A Delsarte–Yudin test of the harmonic frame {0, 1, 3} modulo 7 as a ground state of 1/r on ℂP²

N = 7 pure states of a system with 3 levels act as classical particles. Unit vectors x and y have the distance r = √(1 − |⟨x,y⟩|²). The energy E sums 1/r over all 21 pairs, and E₀ is its minimum. The candidate is the states with amplitudes ω^(ja)/√3, where ω = exp(2πi/7), a runs over 0, 1, 3, and j = 0, …, 6.

Bounds are rounded outwards (lower ones down, upper ones up).

Among the a, the differences 1, 2, …, 3 modulo 7 occur 1, 1, 1 times. So |Σ ω^(ja)|² = 2, 2, 2 for j = 1, …, 3, and dividing by 9 gives the squared overlaps.

With t = |⟨x,y⟩|², a pair has f(t) = 1/(1 − t)^(1/2). The zonal polynomials of ℂP² are P₁ = (3t − 1)/2, P₂ = (10t² − 8t + 1)/3, P₃ = (35t³ − 45t² + 15t − 1)/4, … Decimals are calculated from unrounded values, and then rounded.
t | partners n | f | P₁ | P₂ | P₃
2/9 | 6 | 1.13389342 | −1/6 | −23/243 | 361/2916
So E/N = ½ Σ n f = 3.40168026. The candidate's structure factors S_k = 1 + Σ n P_k are S₁ = 0, S₂ = 35/81, S₃ = 847/486, so it's a 1-design. Any configuration's S_k are sums of squares, and for h = Σ c_k P_k,
2E/N = 7c₀ − h(1) + Σ n (f − h) + Σ_(k≥1) c_k S_k.
A bound needs h ≤ f and c₁, c₂, … ≥ 0.

Equality needs h to touch f at the candidate's value of t, tangentially. That takes degree 1, which the design's strength covers. At t = 2/9, f = 1.13389342 and f′ = 0.728931484, so the tangent is h = 1.21488581 + 0.485954322 P₁. The slack f − h = (t − 2/9)² f⁽²⁾(ξ)/2 is nonnegative, like every derivative of f.

Hence E₀/N ≥ (7c₀ − h(1))/2 ≈ (7 × 1.21488581 − 1.70084013)/2. Both slack sums vanish exactly on the candidate, so it is a ground state, and 3.401680 ≤ E₀/N ≤ 3.401681. Newton's products have no negative coefficient on P₁, P₂, …, so the proof works for every f with nonnegative derivatives: the candidate is universally optimal in Cohn and Kumar's sense.